Weighted cluster bounds for the ionic Hubbard model on the diamond lattice at n = 1

Spin-½ electrons move on an infinite three-dimensional lattice with sites A and B in each cell. Each cell's bonds, with the far end's cell offset in brackets, are A–B, B–A(1,0,0), B–A(0,1,0), B–A(0,0,1). Each site has four bonds.

  H = −Σ_bonds t T_ij + Σ_sites [(U/2) q_i² + ε q_i],

with T_ij = Σ_σ (c†_iσ c_jσ + h.c.) and q_i = n_i − 1. Here t = 1 and U = 4; ε = −0.5 on A; ε = 0.5 on B. There is n = 1 electron per site, and e is the ground-state energy per site. How well do clusters of 2 to 8 sites, and stars, bound e from below?

Bounds are rounded outwards (lower ones down, upper ones up), and levels are rounded down unless marked “about”. Unless stated otherwise, gaps and percentages come from the printed numbers.

Single bonds. Sharing each site's terms equally among its bonds writes H as a sum of two-site operators h.
  4 per cell (1 = A, 2 = B): h = −T_12 + 0.5(q_1² + q_2²) − 0.125 q_1 + 0.125 q_2. Its covalent and two ionic singlets form [[0, −√2, −√2], [−√2, 0.75, 0], [−√2, 0, 1.25]]. With N = 0 to 4 electrons the lowest levels are 1, 0.5 − 0.125√65 ≥ −0.5078, −1.5708, 0.5 − 0.125√65 ≥ −0.5078 and 1.
A bond holds N = 2 on average, and that level lies on the levels' lower convex hull, so e ≥ 2 × [−1.5708] = −3.1416.

Stars. Give each site its own terms and half of each of its bonds. Its neighbours then enter through a single orbital 2, with hopping ½√(Σt²).
  A: Σt² = 4 × 1², so h = −T_12 + 2 q_1² − 0.5 q_1, with lowest levels 2.5, 1.25 − 0.25√41 ≥ −0.3508, −1.2576, −0.5 and 1.5 for N = 0 to 4.
  B: Σt² = 4 × 1², so h = −T_12 + 2 q_1² + 0.5 q_1, with lowest levels 1.5, −0.5, −1.2576, 1.25 − 0.25√41 ≥ −0.3508 and 2.5 for N = 0 to 4.
So e ≥ [−1.2576 − 1.2576]/2 = −1.2576.

Upper bounds come from trial states. Uncorrelated sites, filled at random so as to minimize just the on-site terms, have energy 0. A Hartree–Fock state (local spins up to 0.28, hardly any net spin) gives e ≤ −0.8859. Separate rods holding 3/4 of the bonds, in matrix-product states of bond dimension 50, give e ≤ −0.7119. A gap is the distance from a lower bound to −0.8859, relative to the energy 0.8859 gained over the uncorrelated sites.

Anderson's clusters. Averaging a ground state over the lattice's symmetries keeps its energy and gives equivalent terms equal means. So if a cluster operator h has the same total coefficient, for each type of term, as one cell of H − μ Σ q_i, then 2e = ⟨h⟩, which is at least the lowest level λ of h over all sectors of particle number and Sᶻ. Each bound has its own best μ, and a cluster's means refer to a mixture of the lowest states of h with the right density. The table gives the lower bound on e when each total is shared equally, and when the shares are optimized. Sites are named by position, so B100 is site B of cell (1,0,0).
row | sites | shape | bonds | largest sector | equal weights | optimized | gap | seconds
(a) | A000 B000 A001 | path | 2 | 9 | −2.0675 | −2.0675 | 133% | <0.1
(b) | A000 B000 A001 A010 | star | 3 | 36 | −1.6276 | −1.6276 | 84% | <0.1
(c) | A000 B000 A001 A010 A100 | star | 4 | 100 | −1.3726 | −1.3726 | 55% | <0.1
(d) | B000 A001 B001 A010 B010 A011 | 6-ring | 6 | 400 | −1.8265 | −1.8265 | 106% | 0.1
(e) | A000 B000 A001 B001 A010 A100 | tree | 5 | 400 | −1.6292 | −1.3420 | 51% | 0.5
(f) | A001 B001 B010 A011 B100 A101 A110 | 6-ring, one dangling site | 7 | 1225 | −1.6926 | −1.5582 | 76% | 1
(g) | A001 B001 A002 B010 A011 B011 A101 | tree | 6 | 1225 | −1.5775 | −1.3086 | 48% | 1
(h) | B000 A001 B001 A010 B010 B100 A101 A110 | 8-ring | 8 | 4900 | −1.6586 | −1.6586 | 87% | 2
(i) | A011 B011 A012 A021 B101 B110 A111 B111 | tree | 7 | 4900 | −1.5011 | −1.2309 | 39% | 10
With equal weights (d), (e), (f), (g), (h) and (i) each lose to some smaller cluster. Optimized, (e) with 6 sites beats every equal-weight row. At equal size, optimized (e) beats (d), (g) beats (f) and (i) beats (h) despite having fewer bonds.

Number the sites as listed, from 1. Row (e) has bonds 12 23 25 26 34. Its optimized weights, at μ = 0.26, round to
  h = −2.7(T_12 + T_25 + T_26)/3 − 1.14 T_23 − 0.16 T_34 + 0.76(q_1² + q_5² + q_6²)/3 + 1.24 q_3² + 2.07 q_2² − 0.07 q_4² − 0.54(q_1 + q_5 + q_6)/3 − 0.22 q_3 + 0.23 q_2 + 0.01 q_4.
With 0, 1, 2, … electrons the lowest levels are about 4.52, 1.16, −1.18, −1.95, −2.32, −2.688, −2.684, −2.684, −2.667, −2.643, −2.21, −0.04, 3.48. The proved minimum gives e ≥ −2.6880/2 = −1.3440. A separate certificate, not shown, has less rounded coefficients, and its own minimum over all particle numbers gives −1.3420.

Row (i) has bonds 12 23 24 27 57 67 78. In its certificate, at μ = 0, h is the sum over rows of the coefficient times the average of the operators.
operators | equal share | mean at equal shares (uncertified) | optimized coefficient, rounded
T_ij, total −4:
  T_12, T_23, T_24 | 3/7 | 1.04 | −1.47
  T_27 | 1/7 | 0.60 | −1.06
  T_57, T_67, T_78 | 3/7 | 1.04 | −1.47
q_i² on A, total 2:
  q_1², q_3², q_4² | 3/4 | 0.18 | 0
  q_7² | 1/4 | 0.41 | 2
q_i² on B, total 2:
  q_2² | 1/4 | 0.41 | 2
  q_5², q_6², q_8² | 3/4 | 0.18 | 0
q_i on A, total −0.5:
  q_1, q_3, q_4 | 3/4 | 0.03 | 0
  q_7 | 1/4 | 0.08 | −0.5
q_i on B, total 0.5:
  q_2 | 1/4 | −0.08 | 0.5
  q_5, q_6, q_8 | 3/4 | −0.03 | 0
The levels are about 4.00, 0.62, −1.57, −2.04, −2.462, −2.462, −2.462, −2.462, −2.462, −2.462, −2.462, −2.462, −2.462, −2.04, −1.57, 0.62, 4.00. The proved minimum gives e ≥ −2.4618/2 = −1.2309. Equal weights let ⟨T_57⟩ exceed ⟨T_27⟩ by 0.44, and the optimum brings both to about 0.90.

Reweighting (i) gains 0.2702, or 44% of its gap at equal weights. By the unrounded bounds of separate runs, reweighting only q_i² gives 63% of that gain, only T_ij gives 13% and only q_i gives 2%. Reweighting all but q_i² gives 14%, all but T_ij gives 74% and all but q_i gives 86%.

The gap 0.3450 of (i) splits among the terms of H by the difference of their uncertified means:
term | coefficient per site | mean in the bound | in the best trial state | part of the gap
T_ij | −2 | 0.9024 | 0.7679 | 0.2690
q_i² on A | 1 | 0.3096 | 0.3480 | 0.0384
q_i² on B | 1 | 0.3096 | 0.3480 | 0.0384
q_i on A | −0.25 | 0.0906 | 0.0922 | −0.0004
q_i on B | 0.25 | −0.0906 | −0.0922 | −0.0004

Result: −1.2309 ≤ e ≤ −0.8859, a gap of 39%. The lower bound comes from row (i), as worked above.